A donor with three different masses

The masses along x, y and z are 1, 1.25 and 10. In effective atomic units H = ½p_x² + 0.4p_y² + 0.05p_z² − 1/r. Enclose E, the lowest level with even parity under x → −x, odd parity under y → −y and odd parity under z → −z, in the 3D continuum.

Bounds are rounded outwards (lower ones down, upper ones up). Gaps and percentages come from the printed numbers.

Lowering every inverse mass to 0.1 leaves a Coulomb level with n = 3, so E ≥ −1/(2·0.1·3²) ≥ −0.5556. The kinetic energy contains 0.05(p_x² + p_y² + p_z²) and 0.35(p_x² + p_y²). Each can take part of the charge, as a Coulomb problem in 3 and 2 dimensions with n ≥ 3 and 3/2. Shares in the ratio 0.9 : 1.575 give E ≥ −1/4.95 ≥ −0.2021. From above, the trial function r² e^(−λr) with nℓ, abs(m) = 3d, 1 has ⟨H⟩ = (37/140)λ² − (1/3)λ, and λ = 0.63 gives E ≤ −0.1051.

To prove E ≥ ε, show that H − ε has no negative eigenvalue. For a share t of the kinetic energy, write H − ε = [t(p² + λ²)/2 − 1/r] + W. The bracket is diagonal in the Sturmians, which are Coulomb functions with the common exponent λ and ⟨1/r⟩ = 1. Its entries are tλn − 1, with n = radial nodes + ℓ + 1, so only the first few are negative. W is a sum of squares ‖Xψ‖². Projecting each Xψ on a few Sturmians can only lower it, and leaves a finite matrix (Bazley–Fox).

Take t = 0.1, λ = 1.9 and ε = −0.1806, so that W = 0.45p_x² + 0.35p_y² + 0.0001. Drop the last term, which is positive. Let c₁ to c₈ be ψ's coefficients on (nℓ, abs(m)) = (3d, 1), (4d, 1), (5d, 1), (5g, 3), (5g, 1), (6d, 1), (6g, 3), (6g, 1). The bracket is nonnegative on all others, and on these it gives
  −0.43c₁² − 0.24c₂² − 0.05c₃² − 0.05c₄² − 0.05c₅² + 0.14c₆² + 0.14c₇² + 0.14c₈².
Projected on n ≤ 5, the term in p_x² adds
  0.3563(c₁ + (2√6/15)c₂ − (√21/21)c₃ − √2 c₄ + (√14/7)c₅ − (√14/35)c₆ − (√5/5)c₇ + (√35/35)c₈)²
  + 0.3420(c₂ − (√21/14)c₆ − (√30/4)c₇ + (√210/28)c₈)².
The term in p_y² adds
  0.8423(c₁ + (17√6/114)c₂ − 0.1149c₃ + (25√2/76)c₄ + 0.5275c₅ − (2√14/133)c₆ + (5√5/76)c₇ + 0.1668c₈)²
  + 0.8925(c₂ + (9√14/119)c₃ − (√3/102)c₄ − (√21/238)c₅ − (4√21/119)c₆ + (5√30/68)c₇ + 0.4567c₈)²
  + 0.6035(c₃ − (√42/108)c₄ − (√6/36)c₅ + (√6/4)c₆ − (√105/54)c₇ − (√15/18)c₈)²
  + 0.3694(c₄ + (√10/10)c₇)²
  + 0.3694(c₅ + (√10/10)c₈)²
  + 0.3325(c₆)²
  + 0.3325(c₇)²
  + 0.3325(c₈)².
The sum has the diagonal 0.769, 1.14, 0.653, 1.22, 0.659, 0.763, 1.41, 0.849. Eliminating c₈ down to c₁ gives the pivots 0.849, 1.40, 0.709, 0.599, 1.10, 0.469, 0.442, 0.011. With no negative pivots, E ≥ −0.1806.

Now every square is projected on n ≤ N + 1 and ℓ ≤ max ℓ + 1. The upper bound is Rayleigh–Ritz's on n ≤ N, with its own λ, and both are checked in interval arithmetic.
N | max ℓ | functions | λ | t | lower | upper | gap/binding | seconds, given λ
3 | 2 | 1 | 2 | 0.096 | −0.196 | −0.105 | 0.68 | 0.09
4 | 3 | 2 | 1.5 | 0.099 | −0.176 | −0.105 | 0.53 | 0.07
5 | 4 | 5 | 1.7 | 0.099 | −0.154 | −0.1247 | 0.22 | 0.08
7 | 6 | 14 | 1.5 | 0.099 | −0.1372 | −0.1306 | 0.050 | 0.08
9 | 8 | 30 | 1.5 | 0.099 | −0.13384 | −0.13255 | 0.0097 | 0.09
12 | 11 | 70 | 1.5 | 0.099 | −0.13326 | −0.13300 | 0.0020 | 0.1
16 | 12 | 154 | 1.5 | 0.099 | −0.133168 | −0.133123 | 3.4e-4 | 0.2
22 | 14 | 336 | 1.5 | 0.099 | −0.1331521 | −0.1331436 | 6.4e-5 | 0.4
30 | 17 | 672 | 1.5 | 0.099 | −0.1331492 | −0.1331476 | 1.2e-5 | 2
The binding energy obeys 0.1331476 ≤ −E ≤ 0.1331492, and relative gaps use its lower end. The earlier lower bounds fall short of the best upper one by 317% (heaviest mass), 52% (split charge) and 36% (the worked projection).

At N = 16 and ε = −0.133168, W = 0.4505p_x² + 0.3505p_y² + 0.0005p_z² + 0.021793. Without the term in p_x², the bound is −0.186; without p_y², the bound is −0.35; without p_z², the bound is −0.13350.

Keeping only the lowest angular momenta, at N = 16 and the same λ, with t searched afresh:
max ℓ | its weight in ψ at N = 30 (uncertified) | lower | upper
2 | 0.7208 | −0.36 | −0.105
4 | 0.2203 | −0.154 | −0.1249
6 | 0.0476 | −0.1362 | −0.1309
8 | 0.0092 | −0.13366 | −0.13263
10 | 0.0017 | −0.133242 | −0.13303

The best Ritz function's moments (uncertified), with the first trial's in brackets, are ⟨1/r⟩ ≈ 0.266 (0.210), ⟨x²⟩ ≈ 5.48 (5.04), ⟨y²⟩ ≈ 14.2 (15.1), ⟨z²⟩ ≈ 3.78 (15.1), ⟨p_x²⟩ ≈ 0.0536 (0.0567), ⟨p_y²⟩ ≈ 0.185 (0.170) and ⟨p_z²⟩ ≈ 0.647 (0.170).

Other levels, bounded the same way:
sector | level | lower | upper | level − E ≥ | ≤
even in x, even in y, even in z | 1 | −1.00663 | −1.00641 | −0.87349 | −0.87326
even in x, even in y, odd in z | 1 | −0.42196 | −0.42191 | −0.28882 | −0.28876
even in x, odd in y, even in z | 1 | −0.20180 | −0.20177 | −0.06866 | −0.06862

Varying the mass along z:
mass along z | binding at least | at most
3 | 0.09384 | 0.09385
7 | 0.12150 | 0.12152
10 | 0.13314 | 0.13315
14 | 0.14388 | 0.14393